Exact dimer ground states of a spin-1 chain with two dimers per cell

Each cell n ∈ ℤ has spins aₙ, bₙ, cₙ and dₙ of length 1 (ħ = 1), in that order. With Tₙ = aₙ + bₙ and Uₙ = cₙ + dₙ,

H = D + λV, D = Σₙ [0.5 Tₙ² + 0.5 Uₙ²], V = Σₙ [cₙ·Tₙ₊₁ + cₙ·Tₙ].

Singlets on these dimers have energy 0. Bracket the range −λ₋ ≤ λ ≤ λ₊ in which no state is lower.

Bounds are rounded outwards (lower ones down, upper ones up), but values after ≈ are rounded to the nearest. Percentages come from the printed bounds.

If C is a spin, or a sum of spins, outside a dimer of total spin T, and has length at most ℓ, then −r T²/2 ≤ C·T ≤ ℓ T²/2, with r = 1 for ℓ = ½ and ℓ + 1 otherwise, the triplet being the worst case. H ≥ 0 as long as each dimer's term in D pays for its terms in λV.

For λ > 0, the terms of V, grouped by dimer, obey (cₙ₋₁ + cₙ)·Tₙ ≥ −3 Tₙ²/2, so λ₊ ≥ 1/3. H is also the sum of the translates of

0.25 T₁² + 0.25 T₂² + 0.5 U₁² + λ[c₁·T₂ + c₁·T₁],

which on a₁…b₂ first turns negative at |λ| = 0.6449 for total spin 1, 0.6093 for 2, 0.7289 for 3 and 0.7900 for 4 (and no sooner for any other), so λ₊ ≥ 0.609.

Any state with ⟨λV⟩ < 0 wins once |λ| > ⟨D⟩/|⟨V⟩|. Trial states that gained little or nothing are left out. As a product state that repeats every two cells, couple a₁ with b₁ to a singlet, so that ⟨a₁·b₁⟩ = −2; couple d₁ + a₂ (spin 2) with c₁ to total spin 1, pointing up, so that, for example, ⟨c₁·d₁⟩ = −3/2, ⟨dᶻ₁⟩ = 3/4 and ⟨cᶻ₁⟩ = −1/2; likewise b₂ + d₂ with c₂, pointing up. Per cell this has ⟨D⟩ = 57/32 and ⟨V⟩ = −15/8, so λ₊ ≤ 19/20 ≈ 0.9500. The best state of a finite run, with singlets elsewhere, gives λ₊ ≤ 0.6717 on c₁…d₂ (total spin 1). Matrix-product states of bond dimension χ give λ₊ ≤ 1.4909/2.3106 ≤ 0.6453 (χ = 4) and 1.4476/2.2947 ≤ 0.6309 (χ = 8). Sharing each term among its copies in a cluster, equally or optimally, gives these lower bounds on λ₊:

best cluster tried of each length | equal shares | optimized | short of 0.6309 by | time
c₁…c₂ | 0.415 | 0.415 | 34% | 0.03 s
a₁…b₂ | 0.609 | 0.609 | 3.5% | 0.05 s
d₁…b₃ | 0.609 | 0.609 | 3.5% | 0.2 s
a₁…d₂ | 0.432 | 0.610 | 3.3% | 3 s

So 0.61 ≤ λ₊ ≤ 0.6309. The lower bound comes from the row a₁…d₂, and the upper from the state with χ = 8, by separate certificates that are not printed.

For λ < 0, the terms of −V, grouped by dimer, obey −(cₙ₋₁ + cₙ)·Tₙ ≥ −2 Tₙ²/2, so λ₋ ≥ 1/2. H is also the sum of the translates of

0.25 T₁² + 0.25 T₂² + 0.5 U₁² + λ[c₁·T₂ + c₁·T₁],

which on a₁…b₂ first turns negative at |λ| = 0.8343 for total spin 1, 0.7386 for 2, 0.8642 for 3 and 0.9159 for 4 (and no sooner for any other), so λ₋ ≥ 0.738.

As a product state that repeats every cell, point a₁, b₁, c₁ up and d₁ down. Per cell this has ⟨D⟩ = 4 and ⟨V⟩ = 4, so λ₋ ≤ 1. Finite runs give λ₋ ≤ 0.8539 on c₁…d₂ (total spin 1). Matrix-product states give λ₋ ≤ 1.3973/1.8196 ≤ 0.768 (χ = 4) and 1.3411/1.7740 ≤ 0.756 (χ = 8). Clusters give these lower bounds on λ₋:

best cluster tried of each length | equal shares | optimized | short of 0.756 by | time
c₁…c₂ | 0.667 | 0.667 | 12% | 0.04 s
a₁…b₂ | 0.738 | 0.738 | 2.4% | 0.08 s
d₁…b₃ | 0.738 | 0.738 | 2.4% | 0.2 s
a₁…d₂ | 0.559 | 0.741 | 2.0% | 4 s

So 0.741 ≤ λ₋ ≤ 0.756. The lower bound comes from the row a₁…d₂, and the upper from the state with χ = 8, by separate certificates that are not printed.